Mean-field theory and entanglement in the transverse-field Ising model on a graph of six sites and eight bonds

Each site has a spin ½ with Pauli matrices X, Y, Z, and a string is a product of these. Is the lowest energy of a product of single-site states also a lower bound on the lowest eigenvalue E₀?
  (a) H = 4Z₁Z₂ + Z₁Z₃ + Z₂Z₄ + Z₃Z₄ + Z₃Z₅ + Z₃Z₆ + Z₄Z₅ + Z₄Z₆ − 3X₁ − 3X₂ − 5X₃ − 5X₄ − 3X₅ − 3X₆
  (b) H = −Z₁Z₂ − Z₁Z₃ − Z₂Z₄ − Z₃Z₄ − Z₃Z₅ − Z₃Z₆ − Z₄Z₅ − Z₄Z₆ − 2X₁ − 2X₂ − 4X₃ − 4X₄ − 2X₅ − 2X₆

Bounds are rounded outwards (lower ones down, upper ones up). Percentages come from the rounded numbers as printed.

(a) Such a product, with Bloch vectors (xᵢ, yᵢ, zᵢ), has the energy E = 4z₁z₂ + z₁z₃ + z₂z₄ + z₃z₄ + z₃z₅ + z₃z₆ + z₄z₅ + z₄z₆ − 3x₁ − 3x₂ − 5x₃ − 5x₄ − 3x₅ − 3x₆. Each vector has length at most 1, so with one Lagrange multiplier for each site,
  L = 5(x₁² + z₁²) + 5(x₂² + z₂²) + 6(x₃² + z₃²) + 6(x₄² + z₄²) + 3(x₅² + z₅²) + 3(x₆² + z₆²) ≤ 28,
and completing the squares gives
  2E + L + 269/15 = 3(x₅ − 1)² + 3(x₆ − 1)² + (1/5)(5x₁ − 3)² + (1/5)(5x₂ − 3)² + (1/6)(6x₃ − 5)² + (1/6)(6x₄ − 5)² + (1/3)(z₃ + z₄ + 3z₅)² + (1/3)(z₃ + z₄ + 3z₆)² + (1/5)(5z₁ + 4z₂ + z₃)² + (1/45)(9z₂ − 4z₃ + 5z₄)² + (1/387)(43z₃ + 7z₄)² + (200/43)z₄².
So every product of single-site states, and every mixture of them, has E ≥ −(28 + 269/15)/2 = −689/30 ≥ −22.9667.

Now allow entanglement, and take these blocks side by side (unnormalized, with Z = 1 on ↑):
  |↑↑⟩ + 2|↑↓⟩ + 2|↓↑⟩ + |↓↓⟩ on sites 1 and 2, with ⟨X₁⟩ = ⟨X₂⟩ = 4/5, ⟨Z₁⟩ = ⟨Z₂⟩ = 0, ⟨Z₁Z₂⟩ = −3/5
  4|↑↑↑⟩ + 5|↑↑↓⟩ + 5|↑↓↑⟩ + 5|↑↓↓⟩ + 5|↓↑↑⟩ + 5|↓↑↓⟩ + 5|↓↓↑⟩ + 4|↓↓↓⟩ on sites 3, 4 and 5, with ⟨X₃⟩ = ⟨X₄⟩ = ⟨X₅⟩ = 90/91, ⟨Z₃⟩ = ⟨Z₄⟩ = 0, ⟨Z₃Z₄⟩ = ⟨Z₃Z₅⟩ = ⟨Z₄Z₅⟩ = −9/91
  |↑⟩ + |↓⟩ on site 6, with ⟨X₆⟩ = 1, ⟨Z₆⟩ = 0
A term's mean is the product of its parts' means in the blocks. This gives ⟨H⟩ = 4·(−3/5) − 9/91 − 9/91 − 9/91 − 3·(4/5) − 3·(4/5) − 5·(90/91) − 5·(90/91) − 3·(90/91) − 3 = −1518/65 ≤ −23.3538. That is 1.7% deeper than the bound on products. So mean-field theory gives no lower bound, and every ground state is entangled.

On any set of mutually anticommuting strings P, Σ⟨P⟩² ≤ 1, because the operator Σ⟨P⟩P has the mean Σ⟨P⟩² and squares to that same number. These inequalities can be added with weights. The weighted sets
  6 × {Z₁Z₂, X₁}
  6 × {Z₁Z₂, X₂}
  4 × {Z₁Z₃, X₃}
  4 × {Z₂Z₄, X₄}
  4 × {Z₃Z₄, X₃}
  1 × {Z₃Z₅, X₃}
  3 × {Z₃Z₅, X₅}
  2 × {Z₄Z₅, X₄}
  2 × {Z₄Z₅, X₅}
  4 × {Z₃Z₆, X₆}
  3 × {Z₄Z₆, X₄}
  1 × {Z₄Z₆, X₆}
add up to 12⟨Z₁Z₂⟩² + 4⟨Z₁Z₃⟩² + 4⟨Z₂Z₄⟩² + 4⟨Z₃Z₄⟩² + 4⟨Z₃Z₅⟩² + 4⟨Z₃Z₆⟩² + 4⟨Z₄Z₅⟩² + 4⟨Z₄Z₆⟩² + 6⟨X₁⟩² + 6⟨X₂⟩² + 9⟨X₃⟩² + 9⟨X₄⟩² + 5⟨X₅⟩² + 5⟨X₆⟩² ≤ 40. By Cauchy–Schwarz, with each squared coupling divided by its coefficient in that sum,
  ⟨H⟩² ≤ 40·(16/12 + 1/4 + 1/4 + 1/4 + 1/4 + 1/4 + 1/4 + 1/4 + 9/6 + 9/6 + 25/9 + 25/9 + 9/5 + 9/5) = 5486/9,
so all states have ⟨H⟩ ≥ −24.6892.

Hence −24.6892 ≤ E₀ ≤ −23.3538, a gap of 5.7% of the trial energy's depth below the spectrum's mean (at 0). Numerically (uncertified) E₀ ≈ −23.6288, so the lower bound has 79% of the slack.

(b) Here E = −z₁z₂ − z₁z₃ − z₂z₄ − z₃z₄ − z₃z₅ − z₃z₆ − z₄z₅ − z₄z₆ − 2x₁ − 2x₂ − 4x₃ − 4x₄ − 2x₅ − 2x₆. With
  L = 2(x₁² + z₁²) + 2(x₂² + z₂²) + 4(x₃² + z₃²) + 4(x₄² + z₄²) + 2(x₅² + z₅²) + 2(x₆² + z₆²) ≤ 16,
we have
  2E + L + 16 = 2(x₁ − 1)² + 2(x₂ − 1)² + 4(x₃ − 1)² + 4(x₄ − 1)² + 2(x₅ − 1)² + 2(x₆ − 1)² + (1/2)(2z₁ − z₂ − z₃)² + (1/2)(−z₃ − z₄ + 2z₅)² + (1/2)(−z₃ − z₄ + 2z₆)² + (1/6)(3z₂ − z₃ − 2z₄)² + (7/3)(z₃ − z₄)².
So every product of single-site states has E ≥ −(16 + 16)/2 = −16.

Now allow entanglement, and take these blocks side by side:
  4|↑↑⟩ + 3|↑↓⟩ + 3|↓↑⟩ + 4|↓↓⟩ on sites 1 and 2, with ⟨X₁⟩ = ⟨X₂⟩ = 24/25, ⟨Z₁⟩ = ⟨Z₂⟩ = 0, ⟨Z₁Z₂⟩ = 7/25
  4|↑↑↑⟩ + 3|↑↑↓⟩ + 3|↑↓↑⟩ + 3|↑↓↓⟩ + 3|↓↑↑⟩ + 3|↓↑↓⟩ + 3|↓↓↑⟩ + 4|↓↓↓⟩ on sites 3, 4 and 5, with ⟨X₃⟩ = ⟨X₄⟩ = ⟨X₅⟩ = 42/43, ⟨Z₃⟩ = ⟨Z₄⟩ = 0, ⟨Z₃Z₄⟩ = ⟨Z₃Z₅⟩ = ⟨Z₄Z₅⟩ = 7/43
  |↑⟩ + |↓⟩ on site 6, with ⟨X₆⟩ = 1, ⟨Z₆⟩ = 0
This gives ⟨H⟩ = −7/25 − 7/43 − 7/43 − 7/43 − 2·(24/25) − 2·(24/25) − 4·(42/43) − 4·(42/43) − 2·(42/43) − 2 ≤ −16.3758. That is 2.3% deeper than the bound on products, so the ground state is entangled.

The weighted sets
  1 × {Z₁Z₂, X₁}
  1 × {Z₁Z₃, X₃}
  1 × {Z₂Z₄, X₂}
  1 × {Z₃Z₄, X₃}
  1 × {Z₃Z₅, X₅}
  1 × {Z₄Z₅, X₄}
  1 × {Z₃Z₆, X₆}
  1 × {Z₄Z₆, X₄}
add up to ⟨Z₁Z₂⟩² + ⟨Z₁Z₃⟩² + ⟨Z₂Z₄⟩² + ⟨Z₃Z₄⟩² + ⟨Z₃Z₅⟩² + ⟨Z₃Z₆⟩² + ⟨Z₄Z₅⟩² + ⟨Z₄Z₆⟩² + ⟨X₁⟩² + ⟨X₂⟩² + 2⟨X₃⟩² + 2⟨X₄⟩² + ⟨X₅⟩² + ⟨X₆⟩² ≤ 8. By Cauchy–Schwarz,
  ⟨H⟩² ≤ 8·(1 + 1 + 1 + 1 + 1 + 1 + 1 + 1 + 4 + 4 + 16/2 + 16/2 + 4 + 4) = 320,
so all states have ⟨H⟩ ≥ −8√5 ≥ −17.8886.

Hence −17.8886 ≤ E₀ ≤ −16.3758, a gap of 9.2% of the trial energy's depth below the spectrum's mean (at 0). Numerically E₀ ≈ −16.8224, so the lower bound has 70% of the slack.